Ground-state bootstrap of a loop of four Josephson junctions

Superconducting islands 1, 2 and 3 and the ground, 0, are joined by the junctions 1–0, 1–2 (area 0.5), 2–3 and 3–0. A junction of the default area, 1, has capacitance C and Josephson energy 15, in units of e²/2C. A further capacitance 2C joins 1–3. H = 4nᵀc⁻¹n + V, where c is the capacitance matrix in units of C, nⱼ = −i ∂/∂φⱼ counts Cooper pairs, with no cut-off, and
  V = −15 cos φ₁ − 15 cos φ₃ − 7.5 cos(φ₁ − φ₂) − 15 cos(φ₂ − φ₃).
Bound the ground energy E₀ on both sides.

Bounds, including derived ones, are rounded outwards (lower ones down, upper ones up). Gaps and growth factors come from the printed numbers.

Here c = [3.5, −0.5, −2; −0.5, 1.5, −1; −2, −1, 4], so the charging energy is (40n₁² + 64n₁n₂ + 56n₁n₃ + 80n₂² + 72n₂n₃ + 40n₃²)/17. The ground state is invariant under (φ₁, φ₂, φ₃) → (−φ₁, −φ₂, −φ₃). For an angle θ, write i[H, θ] = 2κm with [θ, m] = i, and V′ = i[m, V]. The stationarity of m sin tθ is the recursion 2κt⟨m cos tθ m⟩ = ⟨V′ sin tθ⟩ − ½κt³⟨cos tθ⟩. For instance, at t = 1:
  θ = φ₁: κ = 40/17, m = n₁ + 0.8n₂ + 0.7n₃, V′ = 15 sin φ₁ + 10.5 sin φ₃ + 1.5 sin(φ₁ − φ₂) + 1.5 sin(φ₂ − φ₃)
    ⟨m cos θ m⟩ = (510 − 80⟨cos φ₁⟩ + 51⟨cos φ₂⟩ − 510⟨cos 2φ₁⟩ − 357⟨cos(φ₁ + φ₃)⟩ + 357⟨cos(φ₁ − φ₃)⟩ − 51⟨cos(2φ₁ − φ₂)⟩ − 51⟨cos(φ₁ + φ₂ − φ₃)⟩ + 51⟨cos(φ₁ − φ₂ + φ₃)⟩)/320
  θ = φ₁ − φ₂: κ = 56/17, m = (n₁ − 6n₂ − n₃)/7, V′ = (30 sin φ₁ − 30 sin φ₃ + 105 sin(φ₁ − φ₂) − 150 sin(φ₂ − φ₃))/14
    ⟨m cos θ m⟩ = (1785 + 510⟨cos φ₂⟩ + 2550⟨cos(φ₁ − φ₃)⟩ − 784⟨cos(φ₁ − φ₂)⟩ − 510⟨cos(2φ₁ − φ₂)⟩ + 510⟨cos(φ₁ − φ₂ + φ₃)⟩ − 510⟨cos(φ₁ − φ₂ − φ₃)⟩ − 1785⟨cos(2φ₁ − 2φ₂)⟩ − 2550⟨cos(φ₁ − 2φ₂ + φ₃)⟩)/3136

For a real periodic F, H is the local energy ε = (H exp F)/exp F plus a positive form in the operators ∂ⱼ − ∂ⱼF. Take
  F = 1.3 cos φ₁ + 1.3 cos φ₃ + 0.8 cos(φ₁ − φ₂) + 1.1 cos(φ₂ − φ₃)
  ∂₁F = −1.3 sin φ₁ − 0.8 sin(φ₁ − φ₂)
  ∂₂F = 0.8 sin(φ₁ − φ₂) − 1.1 sin(φ₂ − φ₃)
  ∂₃F = −1.3 sin φ₃ + 1.1 sin(φ₂ − φ₃)
  ε = (−5728 − 10150 cos φ₁ − 702 cos φ₂ − 10150 cos φ₃ + 1690 cos 2φ₁ + 2366 cos(φ₁ + φ₃) − 4126 cos(φ₁ − φ₃) − 4135 cos(φ₁ − φ₂) − 10110 cos(φ₂ − φ₃) + 1690 cos 2φ₃ + 416 cos(2φ₁ − φ₂) + 286 cos(φ₁ + φ₂ − φ₃) − 702 cos(φ₁ − φ₂ + φ₃) + 416 cos(φ₁ − φ₂ − φ₃) + 286 cos(φ₂ − 2φ₃) + 896 cos(2φ₁ − 2φ₂) + 1760 cos(φ₁ − 2φ₂ + φ₃) + 1452 cos(2φ₂ − 2φ₃))/850
A sum of squares proves ε ≥ −41.2, so E₀ ≥ −41.2. With more harmonics,
  F = 1.61 cos φ₁ + 1.61 cos φ₃ − 0.14 cos(φ₁ + φ₃) + 0.71 cos(φ₁ − φ₃) + 0.64 cos(φ₁ − φ₂) + 1.29 cos(φ₂ − φ₃)
  ε = (−406183 − 472475 cos φ₁ − 41377 cos φ₂ − 472475 cos φ₃ + 129605 cos 2φ₁ + 133847 cos(φ₁ + φ₃) − 221407 cos(φ₁ − φ₃) − 247468 cos(φ₁ − φ₂) − 500876 cos(φ₂ − φ₃) + 129605 cos 2φ₃ − 38318 cos(2φ₁ + φ₃) + 34293 cos(2φ₁ − φ₃) + 20608 cos(2φ₁ − φ₂) + 20769 cos(φ₁ + φ₂ − φ₃) − 38318 cos(φ₁ + 2φ₃) + 34293 cos(φ₁ − 2φ₃) − 41377 cos(φ₁ − φ₂ + φ₃) + 20608 cos(φ₁ − φ₂ − φ₃) + 20769 cos(φ₂ − 2φ₃) + 3332 cos(2φ₁ + 2φ₃) + 15123 cos(2φ₁ − 2φ₃) + 18176 cos(2φ₁ − φ₂ − φ₃) + 28672 cos(2φ₁ − 2φ₂) + 18318 cos(φ₁ + φ₂ − 2φ₃) + 82560 cos(φ₁ − 2φ₂ + φ₃) + 99846 cos(2φ₂ − 2φ₃))/42500
Now ε ≥ −39.83, so E₀ ≥ −39.83.

At level L, an operator O combines products of up to L of V's exponentials, and of up to L − 1 with one nⱼ. Every state has ⟨O†O⟩ ≥ 0, and the ground state is stationary and has ⟨O†[H, O]⟩ ≥ 0 too. The least and greatest ⟨H⟩ that they allow bound E₀, by exactly checked semidefinite duals. The gap is from the lower bound to the best trial energy, relative to the zero-point energy, E₀ − min V ≈ 13.4.

L | operators | lower, from ⟨O†O⟩ alone | lower | upper | gap | seconds
1 | 12 | −39.90 | −39.80 | none | 0.055 | 0.1
2 | 62 | −39.081 | −39.0657 | −36.0 | 3.1×10⁻⁴ | 6

Trial states give E₀ ≤ −35.1 (a product state) and E₀ ≤ −39.0616 (all |nⱼ| ≤ 9). With constraints left out at level 2:

restriction | lower | distance from the best trial energy grows by
no exponential multiplies an nⱼ | −39.160 | ×24
only multiples of one term's angle | −39.0683 | ×1.6
no product of two exponentials | −39.100 | ×9.4
no new operator uses φ₁ | −39.075 | ×3.3
no new operator uses φ₁ − φ₂ | −39.0699 | ×2.0

The constraints bound other means too. The last two columns are uncertified.

mean of | certified at level 2, with ⟨H⟩ ≤ the trial energy | an optimum of ⟨O†O⟩ ≥ 0 at level 1 | product state
cos φ₁ | [0.87835, 0.87874] | 0.88 | 0.88
cos(φ₁ − φ₂) | [0.82676, 0.82742] | 0.83 | 0.73
cos(φ₂ − φ₃) | [0.86419, 0.86472] | 0.86 | 0.74
cos φ₃ | [0.87835, 0.87874] | 0.88 | 0.90
n₁² | [1.3954, 1.4022] | 1.25 | 1.00
n₁n₂ | [−0.3111, −0.3081] | −0.29 | 0 within 10⁻⁴
n₃² | [1.7231, 1.7305] | 1.48 | 1.14

O = sin φ₁ − sin φ₃ + 0.5 sin(φ₁ − φ₂) + 0.5 sin(φ₂ − φ₃) has zero mean, ⟨O[H, O]⟩ ≤ 2.534 and ⟨O²⟩ ≥ 0.435, so E₁ − E₀ ≤ 5.826 (diagonalization gives 5.508). With a flux phase of π on junction 2–3 instead, level 2 and a trial state put E₀ in [−28.629, −28.605], higher by at least 10.4. The harmonic approximation min V + ½Σω, with min V ≈ −52.5 and ω ≈ 5.94, 10.95, 10.95, gives −38.58, which is provably too high.